A correlation in the Ising model with couplings of both signs on the bow-tie lattice with two types of bond

The infinite bow-tie lattice has sites A and B in each cell (x,y). With a bare letter meaning cell 0, the bonds of type 1 are the translates of A–B, A–B(−1,0), A–B(0,−1) and A–B(−1,−1); those of type 2 are the translates of A–A(1,0). Each site has a spin + or −, and δᵢⱼ is 1 for equal spins and 0 otherwise. The Boltzmann weight has a factor (3/2)^δᵢⱼ for each bond of type 1 and (2/3)^δᵢⱼ for each bond of type 2. Up to a shift of the energy's zero, that is H = −ΣJσᵢσⱼ with βJ₁ = 0.203 and βJ₂ = −0.203. Bound ⟨δᵢⱼ⟩ on sites A and B(−1,0), averaged over the lattice's symmetries, in any periodic Gibbs state.

Bounds are rounded outwards (lower ones down, upper ones up), and the gaps between them come from the printed numbers.

Averaging over lattice symmetries and reversing all spins keeps a state Gibbs. In a Gibbs state any finite set of free sites has Boltzmann probabilities given its boundary (the Dobrushin–Lanford–Ruelle equations), but the boundary's distribution is unknown. So any quantity's average lies between its least and greatest conditional mean, and terms that average to zero by symmetry may be added to it first. The tables give these conditional means, with one boundary state for each distinct row of means, and in each ⟨X⟩ is the wanted average.

Let site 0 = A be free, with the boundary 1 = B, 2 = B(−1,0), 3 = B(0,−1), 4 = B(−1,−1), 5 = A(1,0), 6 = A(−1,0). Take X = (δ₀₁ + δ₀₂ + δ₀₃ + δ₀₄)/4 and Y = (δ₁₅ + δ₂₆ + δ₃₅ + δ₄₆)/4. By symmetry ⟨X⟩ = ⟨Y⟩.
boundary | odds +:− | X | Y | X − (2/9)(X − Y)
++++++ | 9:4 | 9/13 | 1 | 89/117
+++++− | 81:16 | 81/97 | 1/2 | 0.7606
++++−− | 729:64 | 729/793 | 0 | 0.715
+++−++ | 1:1 | 1/2 | 3/4 | 0.556
+++−+− | 9:4 | 31/52 | 3/4 | 0.630
+++−−+ | 9:4 | 31/52 | 1/4 | 0.519
+++−−− | 81:16 | 259/388 | 1/4 | 0.575
++−−++ | 4:9 | 1/2 | 1/2 | 0.500
+−+−+− | 1:1 | 1/2 | 1 | 0.611
+−+−−+ | 1:1 | 1/2 | 0 | 0.389
X is least at +++−++, ++−−++ and two other rows, so ⟨X⟩ ≥ 1/2. X − (2/9)(X − Y) is greatest at ++++++, so ⟨X⟩ ≤ 89/117.

Let sites 0 = B(−1,−1) and 1 = A be free, with the boundary 2 = A(−1,−1), 3 = A(0,−1), 4 = A(−1,0), 5 = B, 6 = B(−1,0), 7 = B(0,−1), 8 = A(1,0). Take X = δ₀₁, Y = δ₁₈, V = δ₂₃ and W = δ₀₄. By symmetry ⟨Y⟩ = ⟨V⟩ and ⟨X⟩ = ⟨W⟩.
boundary | odds ++:+−:−+:−− | X | Y | V | W | X − (1/40)(Y − V) − (2/5)(X − W) | X + (1/13)(Y − V) + (1/9)(X − W)
+++++++ | 81:36:16:16 | 97/149 | 97/149 | 1 | 117/149 | 0.713 | 0.609
++++++− | 729:144:144:64 | 0.7336 | 0.1924 | 1 | 0.8076 | 0.783 | 0.663
+++++−+ | 81:81:16:36 | 117/214 | 97/214 | 1 | 81/107 | 0.645 | 0.481
+++++−− | 81:36:16:16 | 97/149 | 52/149 | 1 | 117/149 | 0.721 | 0.586
++++−−+ | 324:729:64:324 | 0.4497 | 0.2693 | 1 | 0.7307 | 0.580 | 0.362
++++−−− | 81:81:16:36 | 117/214 | 117/214 | 1 | 81/107 | 0.642 | 0.488
+++−−−+ | 1296:6561:256:2916 | 0.3819 | 0.1407 | 1 | 0.7124 | 0.536 | 0.279
+++−−−− | 324:729:64:324 | 0.450 | 0.731 | 1 | 0.731 | 0.569 | 0.398
++−++++ | 81:16:36:16 | 97/149 | 117/149 | 1 | 52/149 | 0.536 | 1294/1937
++−+++− | 729:64:324:64 | 0.6715 | 0.1084 | 1 | 0.3285 | 0.557 | 0.641
++−++−+ | 9:4:4:4 | 13/21 | 13/21 | 1 | 8/21 | 0.533 | 0.616
++−++−− | 81:16:36:16 | 97/149 | 32/149 | 1 | 52/149 | 0.550 | 0.624
++−+−−+ | 9:9:4:9 | 18/31 | 13/31 | 1 | 13/31 | 0.531 | 0.554
++−+−−− | 9:4:4:4 | 13/21 | 8/21 | 1 | 8/21 | 0.539 | 0.598
++−−−−+ | 36:81:16:81 | 117/214 | 26/107 | 1 | 97/214 | 0.528 | 0.499
++−−−−− | 9:9:4:9 | 18/31 | 18/31 | 1 | 13/31 | 0.527 | 0.566
+−+++++ | 9:4:4:4 | 13/21 | 13/21 | 0 | 13/21 | 0.604 | 0.667
+−++++− | 81:16:36:16 | 97/149 | 32/149 | 0 | 97/149 | 0.646 | 0.668
+−+++−+ | 9:9:4:9 | 18/31 | 13/31 | 0 | 18/31 | 0.570 | 0.613
+−+++−− | 9:4:4:4 | 13/21 | 8/21 | 0 | 13/21 | 0.610 | 0.648
+−++−−+ | 36:81:16:81 | 117/214 | 26/107 | 0 | 117/214 | 0.541 | 0.565
+−++−−− | 9:9:4:9 | 18/31 | 18/31 | 0 | 18/31 | 0.566 | 0.625
+−+−−−+ | 144:729:64:729 | 873/1666 | 104/833 | 0 | 873/1666 | 4339/8330 | 0.534
+−+−−−− | 36:81:16:81 | 117/214 | 81/107 | 0 | 117/214 | 0.528 | 0.605
X − (1/40)(Y − V) − (2/5)(X − W) is least at +−+−−−+, so ⟨X⟩ ≥ 4339/8330. X + (1/13)(Y − V) + (1/9)(X − W) is greatest at ++−++++, so ⟨X⟩ ≤ 1294/1937.

Using every such identity gives a linear program for the boundary states' probabilities. Each row below adds one set of free sites, which replaces any that it contains. Gaps are relative to |⟨δᵢⱼ⟩ − 1/2|, the distance from random states, which is 0.0863 at the last row's midpoint.
region added | unknowns | ⟨δᵢⱼ⟩ ≥ | ⟨δᵢⱼ⟩ ≤ | gap | time
each single site | 19 | 0.500 | 0.704 | 236% | <0.01 s
B(−1,−1), A | 64 | 0.556 | 0.616 | 70% | 0.02 s
A, A(1,0) | 108 | 0.560 | 0.611 | 59% | 0.03 s
B(−1,−1), B(0,−1), A | 80 | 0.562 | 0.608 | 53% | 0.02 s
B(−1,−1), B(−1,0), A | 152 | 0.571 | 0.601 | 35% | 0.06 s
B(−1,0), A, B, A(0,1) | 160 | 0.573 | 0.599 | 30% | 0.05 s
B(−1,−1), B(0,−1), B(−1,0), A, B | 132 | 0.576 | 0.597 | 24% | 0.04 s
B(−1,−1), B(0,−1), B(−1,0), A, B, A(0,1) | 180 | 0.581 | 0.592 | 13% | 0.2 s
B(−1,0), A, B, B(−1,1), A(0,1), B(0,1), A(0,2) | 196 | 0.5820 | 0.5908 | 10% | 0.2 s
B(−1,−1), B(0,−1), B(−1,0), A, B, B(−1,1), A(0,1), B(0,1) | 348 | 0.5821 | 0.5904 | 9.6% | 1 s

In row 8, the range is [0.527, 0.618] from one region and its own symmetries alone, the same with identities between single sites and [0.580, 0.593] with those between pairs. The largest shifts, in total variation, that each neighbour alone can cause in a site's distribution sum to as much as 6×5/26 ≈ 1.15, so Dobrushin's criterion does not apply. With the weight (3/2)^(δᵢⱼ) changed to w^(δᵢⱼ), row 8 gives [0.524, 0.530] at w = 8/7, [0.541, 0.550] at w = 5/4, [0.640, 0.713] at w = 2 and [0.691, 0.934] at w = 3.